22 free fermions in a polyomino of 16 squares

· · · · A B ·
· C D E F G H
· I J K · · ·
L M N O · · ·
· P · · · · ·

A to P are unit squares. Spinless fermions fill the lowest 22 levels λₙ of the continuum −∇² in their union, which has hard walls. Bound each level and the total energy. How sharp is Yang's inequality?

Bounds are rounded outwards (lower ones down, upper ones up). Gaps and percentages come from the printed bounds.

With area 16, the Li–Yau bound on the sum is 2π×22²/16 ≥ 190.0. Cutting the region into rectangles, and freeing each side that isn't entirely wall, lowers every level. A rectangle's levels are π² times the sum of (half-waves/length)² along x and y:

piece | size | hard on | levels/π²
ABFG | 2×2 | bottom, top | 0 + (1/2)² = 1/4; (1/2)² + (1/2)² = 1/2; 0 + 1 = 1; (1/2)² + 1 = 5/4; 1 + (1/2)² = 5/4; too high: 1 + 1 = 2
CDEIJK | 3×2 | left, top | (1/6)² + (1/4)² = 13/144; (1/2)² + (1/4)² = 5/16; (1/6)² + (3/4)² = 85/144; (5/6)² + (1/4)² = 109/144; (1/2)² + (3/4)² = 13/16; (5/6)² + (3/4)² = 181/144; (7/6)² + (1/4)² = 205/144; (1/6)² + (5/4)² = 229/144; (1/2)² + (5/4)² = 29/16; too high: (7/6)² + (3/4)² = 277/144
H | 1×1 | right, bottom, top | (1/2)² + 1 = 5/4; too high: (3/2)² + 1 = 13/4
L | 1×1 | left, bottom, top | (1/2)² + 1 = 5/4; too high: (3/2)² + 1 = 13/4
M | 1×1 | no side | 0 + 0 = 0; 0 + 1 = 1; 1 + 0 = 1; too high: 1 + 1 = 2
NO | 2×1 | right, bottom | (1/4)² + (1/2)² = 5/16; (3/4)² + (1/2)² = 13/16; (5/4)² + (1/2)² = 29/16; too high: (1/4)² + (3/2)² = 37/16
P | 1×1 | left, right, bottom | 1 + (1/2)² = 5/4; too high: 1 + (3/2)² = 13/4

Hard partitions raise every level:

piece | size | levels/π²
ABFG | 2×2 | (1/2)² + (1/2)² = 1/2; (1/2)² + 1 = 5/4; 1 + (1/2)² = 5/4; 1 + 1 = 2; (1/2)² + (3/2)² = 5/2; (3/2)² + (1/2)² = 5/2; too high: 1 + (3/2)² = 13/4
CDEIJKMNO | 3×3 | (1/3)² + (1/3)² = 2/9; (1/3)² + (2/3)² = 5/9; (2/3)² + (1/3)² = 5/9; (2/3)² + (2/3)² = 8/9; (1/3)² + 1 = 10/9; 1 + (1/3)² = 10/9; (2/3)² + 1 = 13/9; 1 + (2/3)² = 13/9; (1/3)² + (4/3)² = 17/9; (4/3)² + (1/3)² = 17/9; 1 + 1 = 2; (2/3)² + (4/3)² = 20/9; (4/3)² + (2/3)² = 20/9; too high: 1 + (4/3)² = 25/9
H, L, P | 1×1 | 1 + 1 = 2; too high: 1 + 2² = 5

Crouzeix–Raviart levels μₙ on triangles of diameter at most h give 1/λₙ ≤ 1/μₙ + (0.1893h)² (Liu). This proves λ₂₄ ≥ 25.6, which lets the Lehmann–Goerisch method turn 23 piecewise polynomial Ritz functions into lower bounds. Level by level, there are four lower bounds and two upper ones:

n | ≥ cut | ≥ enclosing 7×5 box | ≥ Liu | ≥ Lehmann | ≤ Ritz | ≤ partitioned
1 | 0 | 0.59 | 2.10 | 2.1159 | 2.1160 | 2.20
2 | 0.89 | 1.20 | 4.40 | 4.4475 | 4.4476 | 4.94
3 | 2.46 | 1.78 | 4.86 | 4.9193 | 4.9194 | 5.49
4 | 3.08 | 2.20 | 5.44 | 5.4742 | 5.4743 | 5.49
5 | 3.08 | 2.38 | 7.24 | 7.3611 | 7.3612 | 8.78
6 | 4.93 | 3.39 | 9.40 | 9.5769 | 9.5770 | 10.97
7 | 5.82 | 3.61 | 9.84 | 9.9585 | 9.9586 | 10.97
8 | 7.47 | 3.75 | 10.60 | 10.7359 | 10.7361 | 12.34
9 | 8.01 | 4.35 | 10.85 | 10.9665 | 10.9666 | 12.34
10 | 8.01 | 4.80 | 11.93 | 12.0772 | 12.0773 | 14.26
11 | 9.86 | 5.36 | 13.57 | 13.8066 | 13.8067 | 14.26
12 | 9.86 | 5.43 | 14.49 | 14.7348 | 14.7350 | 18.65
13 | 9.86 | 6.51 | 14.73 | 14.9568 | 14.9570 | 18.65
14 | 12.33 | 6.61 | 14.85 | 15.0732 | 15.0733 | 19.74
15 | 12.33 | 6.77 | 16.70 | 16.9883 | 16.9887 | 19.74
16 | 12.33 | 7.12 | 18.31 | 18.5894 | 18.5903 | 19.74
17 | 12.33 | 7.64 | 18.65 | 18.9600 | 18.9607 | 19.74
18 | 12.33 | 8.12 | 19.35 | 19.7391 | 19.7393 | 19.74
19 | 12.40 | 8.58 | 20.38 | 20.8086 | 20.8092 | 21.94
20 | 14.05 | 8.83 | 21.03 | 21.4742 | 21.4760 | 21.94
21 | 15.69 | 9.53 | 21.50 | 21.9852 | 21.9866 | 24.68
22 | 17.88 | 10.07 | 23.81 | 24.2945 | 24.3126 | 24.68

Below, bracketing sums the cut and partitioned columns, and the finer Liu row and the last row sum theirs. The other rows are separate runs. Rows with a polynomial degree use Lehmann–Goerisch and Ritz, on meshes that are plain or graded towards the re-entrant corners. Liu's totals are compared with the last upper bound.

method | size | total ≥ | total ≤ | gap/upper | time
bracketing | 7 and 5 pieces | 195 | 332 | 41% | –
Liu, h = 0.50 | 360 edges | 238.7 | – | 20% | 70 ms
Liu, h = 0.13 | 6048 edges | 294.0 | – | 1.7% | 0.8 s
degree 2 | 105 functions | no bound, as Ritz value 23 is 28.85 | 329.1 | – | 7 ms
degree 3 | 253 functions | 280 | 302 | 7.3% | 30 ms
degree 3, graded | 865 functions | 290.5 | 300.1 | 3.2% | 60 ms
degree 5, graded | 4221 functions | 299.043 | 299.070 | 0.0090% | 0.4 s

In the plane, Yang's second inequality limits each level to three times the mean of those before it. For n = 2 to 22, the Ritz values make that at most 6.35, 9.85, 11.5, 12.8, 14.6, 17.0, 18.8, 20.5, 21.9, 23.3, 25.0, 26.6, 28.0, 29.2, 30.7, 32.3, 33.7, 35.1, 36.6, 38.0, 39.3. It comes closest at n = 2, where Lehmann's bound is 70% of the limit.